Building a superpotential for a potential that changes its power, one function at a time

In the continuum in three dimensions, H = −∇² + V(r) (ħ = 1, mass ½), with V(r) = 4r²/(1 + r). Bound the lowest level E with ℓ = 0 and with ℓ = 1 by factorizing H. Errors are relative to the kinetic energy.

Bounds are rounded outwards (lower ones down, upper ones up). Errors come from the printed numbers, unless stated otherwise.

For ℓ = 0 and any φ(r), let A = d/dr − 1/r + φ. On reduced radial functions H = A†A + L, where L = V + φ′ + 2φ/r − φ², so E ≥ inf L (Barta), as A†A ≥ 0. If the solution of Au = 0 has a finite norm and energy, it gives the upper bound ⟨L⟩. Maximizing inf L is a convex problem. Of 32 candidate terms, each step adds the one that does best and can be rounded and proved in interval arithmetic, with near ties going to the shorter formula. A few of the others, picked by rank, are compared with it, using unrounded and uncertified optima. The tables give each step's bounds, L at a few radii, and the time to round and prove the lower bound. Errors are measured from the middle of the node count's interval.

1. Alone, r e^(−0.2r) leaves an error of 4.0%. Using r/√(4 + r²) instead would make it 1.3 times as large, and using r e^(−0.04r²) instead would make it 4.0 times as large. With φ = 1.42r e^(−0.2r), L = 4.26e^(−0.2r) − 0.284r e^(−0.2r) + 4r²/(1 + r) − 2.0164r²e^(−0.4r) ≥ 3.901, tightest at r ≈ 1.1.
2. Adding r/√(25 + r²) removes 84% of the error. That gain would be 97% as large with r/(4 + r²), under 1% with e^(−2r) and under 1% with a constant. With φ = r e^(−0.2r) + 1.79r/√(25 + r²), L = 3e^(−0.2r) − 0.2r e^(−0.2r) + 4r²/(1 + r) + 5.37/√(25 + r²) − r²e^(−0.4r) − 3.58r²e^(−0.2r)/√(25 + r²) − 3.2041r²/(25 + r²) − 1.79r²/(25 + r²)^(3/2) ≥ 3.957, tightest at r ≈ 0.46 and 1.4. Here u = r exp(−1.79√(25 + r²) + 25e^(−0.2r) + 5r e^(−0.2r)).
3. Adding r e^(−0.04r²) removes 72% of the error. That gain would be 87% as large with r/(25 + r²), 6.9% with a constant and under 1% with 1/r. With φ = 1.17r e^(−0.2r) + 3.8r/√(25 + r²) − 0.55096r e^(−0.04r²), φ′ = 0.234(5 − r)e^(−0.2r) + 95/(25 + r²)^(3/2) + 0.0220384(2r² − 25)e^(−0.04r²) and L ≥ 3.965, tightest at r ≈ 0.75 and 1.6.
4. Adding r e^(−5r) removes 59% of the error. That gain would be 82% as large with r/(0.04 + r²). With φ = 1.165r e^(−0.2r) + 3.83r/√(25 + r²) − 0.5535r e^(−0.04r²) − 0.055r e^(−5r), φ′ = 0.233(5 − r)e^(−0.2r) + 95.75/(25 + r²)^(3/2) + 0.02214(2r² − 25)e^(−0.04r²) + 0.055(5r − 1)e^(−5r) and L ≥ 3.9668, tightest at r ≈ 0.69 and 1.6.
5. Adding 1/(0.5 + r) removes 42% of the error. That gain would be 96% as large with e^(−2r). With φ = 1.15r e^(−0.2r) + 3.85r/√(25 + r²) − 0.5465r e^(−0.04r²) − 0.0986r e^(−5r) + 0.0027/(0.5 + r), φ′ = 0.23(5 − r)e^(−0.2r) + 96.25/(25 + r²)^(3/2) + 0.02186(2r² − 25)e^(−0.04r²) + 0.0986(5r − 1)e^(−5r) − 0.0108/(1 + 2r)² and L ≥ 3.96733, tightest at r ≈ 0.20, 0.73 and 1.6.

A validated node count gives 3.96806306 < E < 3.96806307, with a kinetic energy near 1.66.
step | lower | error | upper | error | L(0.2) | L(0.58) | L(1) | L(1.6) | L(3) | time
1 | 3.901 | 4.0% | u ∉ L² | – | 4.097 | 3.961 | 3.904 | 3.980 | 5.404 | 20 ms
2 | 3.957 | 0.67% | 3.96835 | 0.017% | 3.980 | 3.960 | 3.964 | 3.961 | 4.565 | 40 ms
3 | 3.965 | 0.18% | 3.9680673 | 0.00026% | 4.0181 | 3.9667 | 3.9657 | 3.9650 | 4.0039 | 70 ms
4 | 3.9668 | 0.076% | 3.96806377 | 0.000042% | 3.9761 | 3.9673 | 3.9677 | 3.9669 | 3.9971 | 0.1 s
5 | 3.96733 | 0.044% | 3.96806355 | 0.000029% | 3.96735 | 3.96769 | 3.96782 | 3.96734 | 3.9926 | 0.2 s

Refitting without one term multiplies the final unrounded error by 21 (r e^(−0.2r)), 24 (r/√(25 + r²)), 8.1 (r e^(−0.04r²)), 4.1 (r e^(−5r)) and 1.6 (1/(0.5 + r)). At step 5 the dual optimum (uncertified), the lowest-energy distribution that these terms can't rule out, puts probabilities 0.0460, 0.5568, 0.3961 and 0.0011 at r ≈ 0.2115, 0.7486, 1.606 and 4.724. Its ⟨r⟩ ≈ 1.07 and ⟨V⟩ ≈ 2.31 compare with the true 1.07 and 2.31.

For ℓ = 1, L = V + φ′ + 4φ/r − φ².

1. Alone, r e^(−0.2r) leaves an error of 4.7%. Using r/√(4 + r²) instead would make it 1.5 times as large, and using r e^(−0.04r²) instead would make it 2.1 times as large. With φ = 1.4r e^(−0.2r), L = 7e^(−0.2r) − 0.28r e^(−0.2r) + 4r²/(1 + r) − 1.96r²e^(−0.4r) ≥ 6.05, tightest at r ≈ 1.6.
2. Adding r e^(−0.25r²) removes 88% of the error. That gain would be 96% as large with r/(4 + r²). With φ = 1.58r e^(−0.2r) − 0.232r e^(−0.25r²), L = 7.9e^(−0.2r) − 0.316r e^(−0.2r) + 4r²/(1 + r) − 2.4964r²e^(−0.4r) − 1.16e^(−0.25r²) + 0.116r²e^(−0.25r²) + 0.73312r²e^(−0.05r(4 + 5r)) − 0.053824r²e^(−0.5r²) ≥ 6.155, tightest at r ≈ 1.1 and 2.1.
3. Adding r e^(−4r²) removes 21% of the error. That gain would be 76% as large with r/√(25 + r²). With φ = 1.58r e^(−0.2r) − 0.2337r e^(−0.25r²) − 0.06r e^(−4r²), φ′ = 0.316(5 − r)e^(−0.2r) + 0.11685(r² − 2)e^(−0.25r²) + 0.06(8r² − 1)e^(−4r²) and L ≥ 6.158, tightest at r ≈ 1.1 and 2.1.

A validated node count gives 6.1691 < E < 6.1692, with a kinetic energy near 2.52.
step | lower | error | upper | error | L(0.4) | L(0.97) | L(1.5) | L(2) | L(3) | time
1 | 6.05 | 4.7% | u ∉ L² | – | 6.55 | 6.20 | 6.05 | 6.13 | 7.07 | 10 ms
2 | 6.155 | 0.56% | u ∉ L² | – | 6.292 | 6.158 | 6.163 | 6.156 | 6.412 | 40 ms
3 | 6.158 | 0.44% | u ∉ L² | – | 6.179 | 6.161 | 6.164 | 6.159 | 6.415 | 80 ms

At step 2 the dual optimum (uncertified), the lowest-energy distribution that these terms can't rule out, puts probabilities 0.56 and 0.44 at r ≈ 1.07 and 2.04. Its ⟨r⟩ ≈ 1.50 and ⟨V⟩ ≈ 3.65 compare with the true 1.49 and 3.65.